Density-matrix conditions for a 12-site piece of the triangular lattice in the Hubbard model

The sites, with one orbital each, lie on a triangular grid:

     1
   2   3   4   5
             6   7
       8   9
10  11  12

The 16 nearest-neighbour bonds are 1–2–…–7, 8–9, 10–11–12, 1–3, 4–6, 5–7, 6–9, 8–11, 8–12 and 9–12. The Hamiltonian is H = −t Σ hᵢⱼ + U Σ nᵢ↑nᵢ↓, where hᵢⱼ = Σσ (c†ᵢσ cⱼσ + h.c.) hops along a bond. Here t = −1 and U = 4, so energies are in units of |t|.

We bound E₀, the lowest energy of this finite lattice model with eight electrons and any spin, by minimizing ⟨H⟩ under conditions that every two-electron density matrix obeys. The dual solutions are verified in interval arithmetic.

Bounds are rounded outwards (lower ones down, upper ones up). Gaps, gains and their percentages come from the printed numbers.

The one-electron levels are −2.122, −1.775, −1.255, −1 (three times), −0.285, 0.195, 0.768, 2.008, 2.519 and 2.947, so eight free electrons leave an open shell, with two in the three orbitals at −1. The best determinant found, with Sᶻ = 1, gives E₀ ≤ −9.103 and a Lanczos vector of spin 1 over 245,025 determinants gives E₀ ≤ −9.790, a correlation energy of 0.687.

Averaged over spin rotations and the four permutations of the sites that preserve H, the one- and two-electron density matrices have 2967 distinct entries, which fix ⟨H⟩ and are tied by ⟨Σnᵢ⟩ = 8 and ⟨c†c(Σnᵢ − 8)⟩ = 0. Condition D asks for ⟨A†A⟩ ≥ 0 for every combination A of products cc, which gives blocks of 78 singlet and 66 triplet pairs. Alone, it lets all 28 electron pairs take the ground state of two electrons with the one-body terms divided by 7. That energy is at least −0.5583 for a singlet and −0.5567 for a triplet, so E₀ ≥ 28×(−0.5583) = −15.6324. This puts 6.25 electrons in one orbital.

Q does the same for c†c†, and G for c†c less a constant, with 144 charge and 144 spin operators. T1 and T2 ask for ⟨A†A + AA†⟩ ≥ 0 with A made of ccc or of c†cc, in which three-electron terms cancel. Here their terms lie on at most two sites or on one of the 20 connected triples. Symmetry splits the blocks further.

conditions | largest block | seconds | E₀ ≥ | gap/correlation energy
DQ | 57 | 8.8 | −11.140 | 197%
DG | 102 | 13 | −10.223 | 63%
DQG | 102 | 19 | −10.136 | 50%
DQG + T1 | 121 | 23 | −10.094 | 44%
DQG + T2 terms within a bond | 102 | 15 | −10.135 | 50%
DQG + T2 terms on any two sites | 286 | 19 | −10.108 | 46%
DQG + T1 + T2 | 373 | 37 | −10.002 | 31%

The optima found violate the missing conditions by these lowest eigenvalues, for A with a unit vector of coefficients over distinct products of spin orbitals.

optimum | Q (singlet, triplet) | G (charge, spin) | T1 (spin ½, 3/2) | T2 (spin ½, 3/2)
D | −2.8, −2.8 | −8.5, −19 | −2.1, −1.5 | −9.5, −9.2
DQ | imposed | −0.35, −0.25 | −0.090, ≥ 0 | −0.25, −0.22
DG | −0.11, ≥ 0 | imposed | −0.063, ≥ 0 | −0.051, −0.011
DQG | imposed | imposed | −0.019, ≥ 0 | −0.037, −0.013
DQG + T1 | imposed | imposed | imposed | −0.028, −0.013

A most violated T2 operator at the DQG optimum has 1%, 69% and 30% of its weight on one, two and three sites. Of the 0.134 that T1 and T2 gain together, T1 alone brings 31% and T2 within bonds 1%. Taking one block out of DQG lowers its unrounded bound by 1.496 for D's singlets, 0.315 for G's spin block, 0.088 for Q's singlets, 0.041 for D's triplets and 0.038 for G's charge block, and by under 0.001 for Q's triplets. Some of the uncertified optimal moments compare with the symmetry-averaged trial state's as follows.

moment | DQ | DQG | all five | trial state
⟨n₁⟩ | 0.637 | 0.665 | 0.661 | 0.665
⟨n₃⟩ | 0.703 | 0.695 | 0.698 | 0.711
⟨n₄⟩ | 0.667 | 0.664 | 0.665 | 0.686
⟨n₅⟩ | 0.672 | 0.701 | 0.699 | 0.699
⟨n₆⟩ | 0.747 | 0.723 | 0.728 | 0.705
⟨n₁↑n₁↓⟩ | 0.0004 | 0.002 | 0.002 | 0.003
⟨n₃↑n₃↓⟩ | 0.007 | 0.027 | 0.034 | 0.037
⟨n₄↑n₄↓⟩ | 0.008 | 0.029 | 0.036 | 0.042
⟨n₅↑n₅↓⟩ | 0.004 | 0.014 | 0.018 | 0.024
⟨n₆↑n₆↓⟩ | 0.013 | 0.035 | 0.046 | 0.045
⟨h₁₂⟩ | −0.727 | −0.710 | −0.681 | −0.670
⟨h₁₃⟩ | −0.593 | −0.620 | −0.635 | −0.649
⟨h₃₄⟩ | −1.022 | −0.913 | −0.928 | −0.886
⟨h₄₅⟩ | −0.811 | −0.727 | −0.718 | −0.714
⟨h₄₆⟩ | −0.584 | −0.625 | −0.644 | −0.664
⟨S₁·S₂⟩ | 0.054 | 0.050 | 0.073 | 0.080
⟨S₁·S₃⟩ | −0.011 | 0.030 | 0.026 | 0.032
⟨S₃·S₄⟩ | −0.348 | −0.183 | −0.180 | −0.171
⟨S₄·S₅⟩ | −0.171 | −0.098 | −0.089 | −0.093
natural occupation 3 | 1.252 | 1.028 | 1.072 | 1.010
natural occupation 4 | 1.000 | 1.020 | 1.002 | 1.000
natural occupation 5 | 0.983 | 1.005 | 0.992 | 1.000
natural occupation 6 | 0.675 | 0.839 | 0.861 | 0.973

As U varies, the first three rungs give these lower bounds.

U | best determinant | trial spin | E₀ ≤ | DQ | DG | DQG | last gap/correlation energy
−4 | −21.153 | 0 | −22.234 | −113.525 | −22.611 | −22.584 | 32%
1 | −11.153 | 1 | −11.269 | −11.610 | −11.335 | −11.313 | 38%
2 | −10.302 | 1 | −10.593 | −11.349 | −10.793 | −10.744 | 52%
4 | −9.103 | 1 | −9.790 | −11.140 | −10.223 | −10.136 | 50%
8 | −8.330 | 1 | −9.043 | −10.994 | −9.804 | −9.667 | 88%
16 | −8.242 | 1 | −8.553 | −10.906 | −9.575 | −9.405 | 274%